Anticommuting sets for eight Pauli strings on three qubits

Each site has a spin ½ with Pauli matrices X, Y, Z, and a string is a product of these. Enclose the lowest eigenvalue E₀ of
  (a) H = Y₃ − X₁X₃ + Z₁X₃ + X₁Z₃ − 2X₁Y₃ − X₂X₃ − 2Y₂X₃ + 2Z₁Z₂X₃
  (b) H = −Y₃ − X₁X₃ − Z₁X₃ − X₁Z₃ − X₁Y₃ − X₂X₃ + Y₂X₃ − Z₁Z₂X₃
  (c) H = −2Y₃ − X₁X₃ + Z₁X₃ + X₁Z₃ + 3X₁Y₃ − 3X₂X₃ − 2Y₂X₃ − 2Z₁Z₂X₃

Bounds are rounded outwards (lower ones down, upper ones up). Percentages come from the rounded numbers as printed.

(a) Giving each term its own lowest eigenvalue, E₀ ≥ −11. These terms anticommute:
  Y₃ with X₁X₃, Z₁X₃, X₁Z₃, X₂X₃, Y₂X₃, Z₁Z₂X₃
  X₁X₃ with Z₁X₃, X₁Z₃, X₁Y₃, Z₁Z₂X₃
  X₁Z₃ with X₁Y₃, X₂X₃, Y₂X₃
  X₁Y₃ with X₂X₃, Y₂X₃
  X₂X₃ with Y₂X₃, Z₁Z₂X₃
  Y₂X₃ with Z₁Z₂X₃
A sum Σ aP of mutually anticommuting strings squares to Σ a², so it is at least −√(Σ a²). Splitting the terms into such groups,
  −X₁X₃ + 2Z₁Z₂X₃ + Y₃ ≥ −√(1 + 4 + 1) = −√6
  −X₂X₃ − 2Y₂X₃ + X₁Z₃ − 2X₁Y₃ ≥ −√(1 + 4 + 1 + 4) = −√10
  Z₁X₃ ≥ −1
and E₀ ≥ −1 − √6 − √10 ≥ −6.6118.

Putting a = ⟨P⟩ gives Σ⟨P⟩² ≤ 1 on any such set. These inequalities can be added with weights, even where the sets overlap. The weighted sets
  2 × {Y₃, X₁X₃, Z₁X₃}
  1 × {Y₃, X₁X₃, Z₁Z₂X₃}
  3 × {Y₃, X₂X₃, Y₂X₃, Z₁Z₂X₃}
  4 × {X₁Z₃, X₁Y₃, X₂X₃, Y₂X₃}
add up to 6⟨Y₃⟩² + 3⟨X₁X₃⟩² + 2⟨Z₁X₃⟩² + 4⟨X₁Z₃⟩² + 4⟨X₁Y₃⟩² + 7⟨X₂X₃⟩² + 7⟨Y₂X₃⟩² + 4⟨Z₁Z₂X₃⟩² ≤ 10. By Cauchy–Schwarz, with each squared coupling divided by its coefficient in that sum,
  ⟨H⟩² ≤ 10·(1/6 + 1/3 + 1/2 + 1/4 + 4/4 + 1/7 + 4/7 + 4/4) = 555/14,
so E₀ ≥ −6.2963.

For an upper bound, take the state (unnormalized, with Z = 1 on ↑):
  (4 + 5i)|↑↑↑⟩ + (−4 − 5i)|↑↑↓⟩ − 3i|↑↓↑⟩ + (−2 + i)|↑↓↓⟩ − 7|↓↑↑⟩ + (−5 + 3i)|↓↑↓⟩ − |↓↓↑⟩ − 2i|↓↓↓⟩ on sites 1, 2 and 3, with ⟨Y₃⟩ = −25/92, ⟨X₁X₃⟩ = 31/92, ⟨X₁Y₃⟩ = 71/92, ⟨X₁Z₃⟩ = −31/92, ⟨Z₁X₃⟩ = −79/92, ⟨X₂X₃⟩ = 17/92, ⟨Y₂X₃⟩ = 43/92, ⟨Z₁Z₂X₃⟩ = −73/92
This gives ⟨H⟩ = −25/92 − 31/92 − 79/92 − 31/92 − 2·(71/92) − 17/92 − 2·(43/92) + 2·(−73/92) = −557/92 ≤ −6.0543.

Hence −6.2963 ≤ E₀ ≤ −6.0543, a gap of 4.0% of the trial energy's depth below the spectrum's mean (at 0). Numerically (uncertified) E₀ ≈ −6.0900, so the lower bound has 85% of the slack. In the numerical ground state the sets have Σ⟨P⟩² ≈ 0.91, 0.83, 0.98, 0.98. Equality in the bound would need, among other things, ⟨X₁X₃⟩ ≈ 0.53, ⟨X₁Y₃⟩ ≈ 0.79 and ⟨X₁Z₃⟩ ≈ −0.40, where that state has 0.32, 0.77 and −0.36.

(b) Term by term, E₀ ≥ −8. Grouping the terms,
  −X₁X₃ − Z₁X₃ − Y₃ ≥ −√(1 + 1 + 1) = −√3
  −X₂X₃ + Y₂X₃ − X₁Z₃ − X₁Y₃ ≥ −√(1 + 1 + 1 + 1) = −2
  −Z₁Z₂X₃ ≥ −1
and E₀ ≥ −3 − √3 ≥ −4.7321.

The weighted sets
  3 × {Y₃, X₁X₃, Z₁X₃}
  1 × {Y₃, X₁X₃, Z₁Z₂X₃}
  2 × {Y₃, X₂X₃, Y₂X₃, Z₁Z₂X₃}
  4 × {X₁Z₃, X₁Y₃, X₂X₃, Y₂X₃}
add up to 6⟨Y₃⟩² + 4⟨X₁X₃⟩² + 3⟨Z₁X₃⟩² + 4⟨X₁Z₃⟩² + 4⟨X₁Y₃⟩² + 6⟨X₂X₃⟩² + 6⟨Y₂X₃⟩² + 3⟨Z₁Z₂X₃⟩² ≤ 10. By Cauchy–Schwarz,
  ⟨H⟩² ≤ 10·(1/6 + 1/4 + 1/3 + 1/4 + 1/4 + 1/6 + 1/6 + 1/3) = 115/6,
so E₀ ≥ −4.3780.

For an upper bound, take the state:
  (4 + 2i)|↑↑↑⟩ + (4 + 3i)|↑↑↓⟩ + (2 − i)|↑↓↑⟩ + |↑↓↓⟩ + 5|↓↑↑⟩ + (−3 + 2i)|↓↑↓⟩ + (2 − i)|↓↓↓⟩ on sites 1, 2 and 3, with ⟨Y₃⟩ = 15/47, ⟨X₁X₃⟩ = 17/47, ⟨X₁Y₃⟩ = 29/47, ⟨X₁Z₃⟩ = 24/47, ⟨Z₁X₃⟩ = 39/47, ⟨X₂X₃⟩ = 19/47, ⟨Y₂X₃⟩ = −17/47, ⟨Z₁Z₂X₃⟩ = 35/47
This gives ⟨H⟩ = −15/47 − 17/47 − 39/47 − 24/47 − 29/47 − 19/47 − 17/47 − 35/47 = −195/47 ≤ −4.1489.

Hence −4.3780 ≤ E₀ ≤ −4.1489, a gap of 5.5% of the trial energy's depth below the spectrum's mean (at 0). Numerically E₀ ≈ −4.1770, so the lower bound has 88% of the slack. In the ground state the sets have Σ⟨P⟩² ≈ 0.92, 0.81, 0.95, 0.94. Equality in the bound would need, among other things, ⟨X₁X₃⟩ ≈ 0.57, ⟨Y₃⟩ ≈ 0.38 and ⟨X₁Z₃⟩ ≈ 0.57, where that state has 0.40, 0.32 and 0.52.

(c) Term by term, E₀ ≥ −15. Grouping the terms,
  −X₁X₃ − 2Z₁Z₂X₃ − 2Y₃ ≥ −√(1 + 4 + 4) = −3
  −3X₂X₃ − 2Y₂X₃ + X₁Z₃ + 3X₁Y₃ ≥ −√(9 + 4 + 1 + 9) = −√23
  Z₁X₃ ≥ −1
and E₀ ≥ −4 − √23 ≥ −8.7959.

The weighted sets
  3 × {Y₃, X₁X₃, Z₁X₃}
  1 × {Y₃, X₁X₃, Z₁Z₂X₃}
  5 × {Y₃, X₂X₃, Y₂X₃, Z₁Z₂X₃}
  8 × {X₁Z₃, X₁Y₃, X₂X₃, Y₂X₃}
add up to 9⟨Y₃⟩² + 4⟨X₁X₃⟩² + 3⟨Z₁X₃⟩² + 8⟨X₁Z₃⟩² + 8⟨X₁Y₃⟩² + 13⟨X₂X₃⟩² + 13⟨Y₂X₃⟩² + 6⟨Z₁Z₂X₃⟩² ≤ 17. By Cauchy–Schwarz,
  ⟨H⟩² ≤ 17·(4/9 + 1/4 + 1/3 + 1/8 + 9/8 + 9/13 + 4/13 + 4/6) = 1207/18,
so E₀ ≥ −8.1888.

For an upper bound, take the state:
  (1 − 3i)|↑↑↑⟩ + (1 + 2i)|↑↑↓⟩ + (−4 + 4i)|↑↓↑⟩ + (3 − 5i)|↑↓↓⟩ + (1 + 2i)|↓↑↑⟩ + (1 − 2i)|↓↑↓⟩ + 6|↓↓↑⟩ + (3 + 4i)|↓↓↓⟩ on sites 1, 2 and 3, with ⟨Y₃⟩ = 33/76, ⟨X₁X₃⟩ = 17/38, ⟨X₁Y₃⟩ = −3/4, ⟨X₁Z₃⟩ = −15/76, ⟨Z₁X₃⟩ = −13/19, ⟨X₂X₃⟩ = 39/76, ⟨Y₂X₃⟩ = 13/38, ⟨Z₁Z₂X₃⟩ = 12/19
This gives ⟨H⟩ = −2·(33/76) − 17/38 − 13/19 − 15/76 + 3·(−3/4) − 3·(39/76) − 2·(13/38) − 2·(12/19) = −603/76 ≤ −7.9342.

Hence −8.1888 ≤ E₀ ≤ −7.9342, a gap of 3.2% of the trial energy's depth below the spectrum's mean (at 0). Numerically E₀ ≈ −7.9742, so the lower bound has 84% of the slack. In the ground state the sets have Σ⟨P⟩² ≈ 0.87, 0.80, 0.98, 0.99. Equality in the bound would need, among other things, ⟨X₁X₃⟩ ≈ 0.52, ⟨Z₁Z₂X₃⟩ ≈ 0.69 and ⟨X₁Z₃⟩ ≈ −0.26, where that state has 0.38, 0.67 and −0.22.